Free energy of the five-state Potts model with couplings of both signs on the square lattice with second neighbours

The infinite square lattice with second neighbours has a site at each integer (x,y). Sites that differ by (1,0) or (0,1) share a bond of type 1, and those that differ by (1,−1) or (1,1) share a bond of type 2. Each site has one of the colours a, b, c, d, e, and δᵢⱼ is 1 for equal colours and 0 otherwise. The Boltzmann weight has a factor (1/6)^δᵢⱼ for each bond of type 1 and 2^δᵢⱼ for each bond of type 2. Bound κ = lim Z^(1/N), where Z sums these weights on a rectangle of N sites with free boundaries. The free energy per site is −kT ln κ.

Bounds are rounded outwards (lower ones down, upper ones up). Gaps and percentages come from the printed numbers.

Let λₙ and μₙ be the growth factors of Z per row on an open strip and on a cylinder, with rows of n sites. Building Z column by column instead uses a matrix S that is symmetric, because the weights are mirror symmetric. Rayleigh's principle for S, with half of a strip as trial vector, gives κ^(n−m) ≥ λₙ/λₘ for odd m < n, and tr Sⁿ gives κⁿ ≤ μₙ for even n (Calkin–Wilf).

Each growth factor is the top eigenvalue of a transfer matrix T. Rows equivalent under spatial symmetry or any permutation of the states form one class. Entry (i, j) sums the weights of all rows of class j that can follow one of class i.

Strip of 1, on a alone: λ₁ = 25/6.
Strip of 2, on aa, ab: 108T = [74 1584; 66 2487], so λ₂ = (2561 + √6240745)/216 ≈ 23.422.
Cylinder of 2, joined both ways round, on aa, ab: 324T = [40 5616; 39 15237], so μ₂ = (15277 + 13√1371745)/648 ≈ 47.072.
Strip of 3, on aaa, aab, aba, abc: 1944T = [220 9216 29376 77760; 192 11868 32832 121176; 204 10944 90567 208332; 180 13464 69444 163305] maps (12, 17, 33, 26) to (3150480, 4438092, 8593839, 6768630), so 6768630/26 ≤ 1944λ₃ ≤ 3150480/12. Numerically, λ₃ ≈ 133.94.
Cylinder of 3, on aaa, aab, abc: 5832T = [116 47952 279936; 111 85932 649296; 108 108216 695007] maps (20, 45, 49) to (15877024, 35684664, 38927223), so 35684664/45 ≤ 5832μ₃ ≤ 38927223/49. Numerically, μ₃ ≈ 136.19.

Each eigenvalue lies between a Rayleigh quotient and the largest ratio (Tv)ᵢ/vᵢ of a positive vector (Collatz–Wielandt), and what follows uses those enclosures unrounded, or the exact values. The table takes the best m, and gives the least gap so far in ln κ over the estimated entropy, Δ ≈ 1.1 per site. The times at n = 3 and 5 include finding μₙ.
n | m | κ ≥ | κ ≤ | gap/Δ | time
2 | 1 | 5.6212 | 6.8610 | 18% | <0.01 s
3 | 1 | 5.6697 | – | 17% | 0.01 s
4 | 3 | 5.7375 | 5.9455 | 3.2% | 0.03 s
5 | 3 | 5.7401 | – | 3.2% | 0.1 s
6 | 5 | 5.7445 | 5.8051 | 0.95% | 0.7 s
7 | 5 | 5.7448 | – | 0.95% | 0.7 s
8 | 7 | 5.7454 | 5.7669 | 0.34% | 27 s

Parity matters here: μ₃^(1/3) = 5.145 is below κ.

Altogether 1.7483 ≤ ln κ ≤ 1.7522. Averaging each interaction independently, like Pauling, gives κ ≈ 5 × (5/6)² × 36/25 = 5.0000, whose logarithm lies 13% of Δ below the lower bound.